Frustrating spins 1/2 on a 9-site fragment of the face-centred cubic lattice

All 9 sites have spin s = 1/2. H = Σ J Sᵢ·Sⱼ over 15 bonds:
J = 1 on 1–3, 2–3, 2–6, 3–7, 4–8, 5–6, 5–8, 6–7, 6–9, 8–9
J = x on 1–4, 2–5, 2–7, 5–9, 7–9
As x rises from 0, bound the first point x* at which the ground state's total spin changes.

Bounds are rounded outwards (lower ones down, upper ones up), and the intercepts and slopes of the states' lines are rounded up. Percentages come from the printed bounds.

Write H = A + xB. For x ≤ 0, Lieb–Mattis applies to the sublattices {1,2,4,5,7,9} and {3,6,8}, of spins 6×1/2 = 3 and 3×1/2 = 3/2, so S = 3/2. Let E be the lowest energy with S = 3/2, and F that of the other 4 sectors. Certified diagonalization (<0.1 s) gives, at x = 0:
S | multiplets | energy ≥ | slope ⟨B⟩ ≤
1/2 | 42 | −3.650 | 0.120
3/2 | 48 | −3.900 | 1.075
5/2 | 27 | −2.267 | 1.180
7/2 | 8 | −0.258 | 1.251
9/2 | 1 | 2.499 | 1.251

Split B into solvable pieces, with S(…) summing spins:
  S(2,9)·S(5,7) ≥ −1×(1 + 1) = −2
  S₁·S₄ ≥ −(1/2)×(1/2 + 1) = −0.75
So B ≥ −2 − 0.75 = −2.75. By Weyl, F ≥ −3.65 − 2.75x while E's state at x = 0 gives E ≤ −3.899 + 1.075x, so x* ≥ 0.249/3.825 ≥ 0.0650.

E and F are concave, so they lie above their chords and below their states' lines ⟨A⟩ + x⟨B⟩. The spin holds while one of E's lines is under F's chords, and has changed once one of F's lines is under E's chords. A coarse scan first finds the spin changed at x = 0.5, so start there.
x = 0.5: E ≥ −3.386 with line −3.871 + 0.972x, and F ≥ −3.622 (S = 1/2) with line −3.612 − 0.019x.
  −3.899 + 1.075x minus F's chord is −0.249 at 0 and 0.2605 at 0.5, so x* ≥ 0.5×0.249/0.5095 ≥ 0.244.
  −3.612 − 0.019x minus E's chord is 0.288 at 0 and −0.2355 at 0.5, so x* ≤ 0.5×0.288/0.5235 ≤ 0.276.
x = 0.26: E ≥ −3.626 with line −3.893 + 1.031x, and F ≥ −3.627 (S = 1/2) with line −3.64 + 0.055x.
  −3.893 + 1.031x minus F's chord is −0.243 at 0 and 0.00206 at 0.26, so x* ≥ 0.26×0.243/0.24506 ≥ 0.2578.
  −3.64 + 0.055x minus E's chord is 0.0003 at 0.26 and −0.2265 at 0.5, so x* ≤ 0.26 + 0.24×0.0003/0.2268 ≤ 0.2604.
x = 0.259: E ≥ −3.6269 with line −3.8938 + 1.0309x, and F ≥ −3.6266 (S = 1/2) with line −3.6408 + 0.0552x.
  [0, 0.259] is safe: at worst, at 0.259, −3.6267 < −3.6266.
  −3.8938 + 1.0309x minus F's chord is −0.0001969 at 0.259 and 0.001234 at 0.26, so x* ≥ 0.259 + 0.001×0.0001969/0.0014309 ≥ 0.2591.
  −3.6408 + 0.0552x minus E's chord is 0.0003968 at 0.259 and −0.000448 at 0.26, so x* ≤ 0.259 + 0.001×0.0003968/0.0008448 ≤ 0.2595.

So 0.2591 ≤ x* ≤ 0.2595. The width is 0.15% of the lower end, and Weyl's bound reached 25% of that end. To first order in x, S = 1/2 would cross at (−3.65 + 3.9)/(1.075 − 0.12) ≈ 0.262. Classical spins start to cant near 0.211. Further diagonalization finds a ground state with S = 1/2 at x = 0.26, 0.5, 1, 1.5, 2, 3, 5 and 10.